Ground-space overlaps and the gap of an AKLT chain with uniaxial anisotropy

On an infinite chain with the spin-1 states |+⟩, |0⟩, |−⟩, Ω has amplitudes ⋯A(s₁)A(s₂)⋯, where
A(+) = [[0,1/2], [0,0]]
A(0) = [[1,0], [0,−1]]
A(−) = [[0,0], [−1,0]]
In H = Σhᵢ, each h projects 2 adjacent sites on the kernel of their density matrix in Ω. Bound the bulk gap Δ.

All bounds are rounded outwards (lower ones down, upper ones up). Percentages come from the printed bounds.

The entries of A(s₁)A(s₂) give the 2-site states that occur in Ω:
(1,1): −(1/2)|+−⟩ + |00⟩
(1,2): −(1/2)|+0⟩ + (1/2)|0+⟩
(2,1): |0−⟩ − |−0⟩
(2,2): |00⟩ − (1/2)|−+⟩
They span 4 of 9 dimensions. Products of length 2 span all 2×2 matrices and 3 sites have exactly 4 zero-energy states. So on any longer stretch those differ only by their end indices, and Ω is the infinite chain's only one.

Lower bounds. Let εₘ be the least nonzero level of m consecutive terms with open ends. Terms more than 1 apart commute, so their products are ≥ 0, and ‖h‖ ≤ 1. Squaring the block and adding its translates, as Knabe did, then gives Δ ≥ (mεₘ − 1)/(m − 1), which no length below makes positive. Gosset and Mozgunov's weights j(m + 1 − j) on the terms give (28/27)(ε₆ − 3/28) at m = 6. A semidefinite program also finds a γ for which H² − γH splits into positive m-term pieces and positive distant products, so Δ ≥ γ.
m | largest matrix | εₘ ≥ | Gosset–Mozgunov | unknowns in the program | γ | seconds
2 | 7 | 1/2 | none | 5 | none | 0.02
3 | 19 | 0.3130 | 0.0180 | 59 | 0.0406 | 0.07
4 | 51 | 0.2266 | 0.0316 | 525 | 0.0583 | 0.3
5 | 141 | 0.1801 | 0.0407 | 4407 | 0.0671 | 15
6 | 393 | 0.1524 | 0.0469 | – | not run | 0.3

The transfer map E(X) = ΣA(s)XA(s)ᵀ is [[4,1], [4,4]]/4 on X₁₁,X₂₂ and −1 on X₁₂ (likewise transposed). From (x + 1)²(2x − 1)(2x − 3) = 0 its top eigenvalue is λ = 3/2, with left eigenvector L = diag(2, 1) and right R = diag(1, 2). The next in modulus is −1, so the correlation length is 2.47.

Inner products of n-site ground states are entries of Eⁿ, here block by block:
E²: [[5,2], [8,5]]/4; 1
E³: [[28,13], [52,28]]/16; −1
E⁴: [[41,20], [80,41]]/16; 1
E⁵: [[244,121], [484,244]]/64; −1
They fix δ = ‖G_XY G_YZ − G_XYZ‖, where G projects on the zero-energy states of adjacent stretches X, Y, Z. Following Fannes, Nachtergaele and Werner, cover the chain by blocks XY of m terms, s = |X| = |Z| sites apart. Each is at least εₘ(1 − G), and those projectors add up to an operator with gap at least 1 − 2δ. Averaging over the s placements gives Δ ≥ (s/m)εₘ(1 − 2δ):
2+1+2 sites: δ² = 64/169, δ ≤ 0.616, no bound
2+2+2 sites: δ² = 4/25, δ ≤ 0.4, Δ ≥ (2/3)·0.3130·0.2 ≥ 0.0417
3+2+3 sites: δ ≤ 0.43, Δ ≥ (3/4)·0.2266·0.14 ≥ 0.0237
3+3+3 sites: δ² = 4/49, δ ≤ 0.286, Δ ≥ (3/5)·0.1801·0.428 ≥ 0.0462
4+3+4 sites: δ ≤ 0.293, Δ ≥ (4/6)·0.1524·0.414 ≥ 0.0420
Nachtergaele's martingale method instead sorts an excitation by the leftmost site Z at which it leaves the ground space. If YZ has n sites and m terms, X is infinite and δ√n < 1, then Δ ≥ εₘ(1 − δ√n)²/m:
∞+2+1 sites: δ ≤ 0.37, δ√3 ≤ 0.641, Δ ≥ 1/2·0.359²/2 ≥ 0.0322
∞+3+1 sites: δ ≤ 0.244, δ√4 ≤ 0.488, Δ ≥ 0.3130·0.512²/3 ≥ 0.0273
∞+4+1 sites: δ ≤ 0.162, δ√5 ≤ 0.363, Δ ≥ 0.2266·0.637²/4 ≥ 0.0229
∞+5+1 sites: δ ≤ 0.108, δ√6 ≤ 0.265, Δ ≥ 0.1801·0.735²/5 ≥ 0.0194
∞+6+1 sites: δ ≤ 0.0717, δ√7 ≤ 0.19, Δ ≥ 0.1524·0.81²/6 ≥ 0.0166

One site has density matrix [[1,0,0], [0,4,0], [0,0,1]]/6. A single mode Σₓe^(ikx)(Oₓ − ⟨O⟩)Ω is orthogonal to Ω, so Δ is at most its energy f/S, where f and S are the Fourier sums over all x of ⟨O₀†HOₓ⟩ and of the connected Cₓ = ⟨O₀†Oₓ⟩. Leaving out each O that repeats a bound:
O | ⟨O⟩ | C₀, C₁, C₂ | f | k | S | Δ ≤
Sᶻ | 0 | 1/3, −1/9, −1/27 | 26/81 − (26/81) cos k | π/3 | 2/7 | 91/162
|+⟩⟨+| | 1/6 | 5/36, −1/36, −1/108 | 13/81 − (1/9) cos k | π/3 | 8/63 | 119/144
|+⟩⟨0| | 0 | 2/3, −1/9, 2/27 | 62/81 + (10/81) cos k | π | 4/3 | 13/27
|+⟩⟨−| | 0 | 1/6, 0, 0 | 2/9 − (1/9) cos k | 0 | 1/6 | 2/3
|0⟩⟨+| | 0 | 1/6, −1/9, 2/27 | 13/162 − (2/81) cos k | π | 5/6 | 17/135
|0⟩⟨0| | 2/3 | 2/9, 0, 0 | 26/81 − (10/81) cos k | 0 | 2/9 | 8/9
Optimizing a plane wave of one tensor that replaces the A's on 1, 2, 3, 4, 5 sites (8, 24, 72, 216, 648 parameters, 2 s) gives Δ ≤ 0.0763, 0.0757, 0.0756, 0.0755, 0.0755 at k = π.

So 0.0671 ≤ Δ ≤ 0.0755, a width of 11% of the upper bound. Overlapping blocks reach 61% of the upper bound, and the martingale method 43%.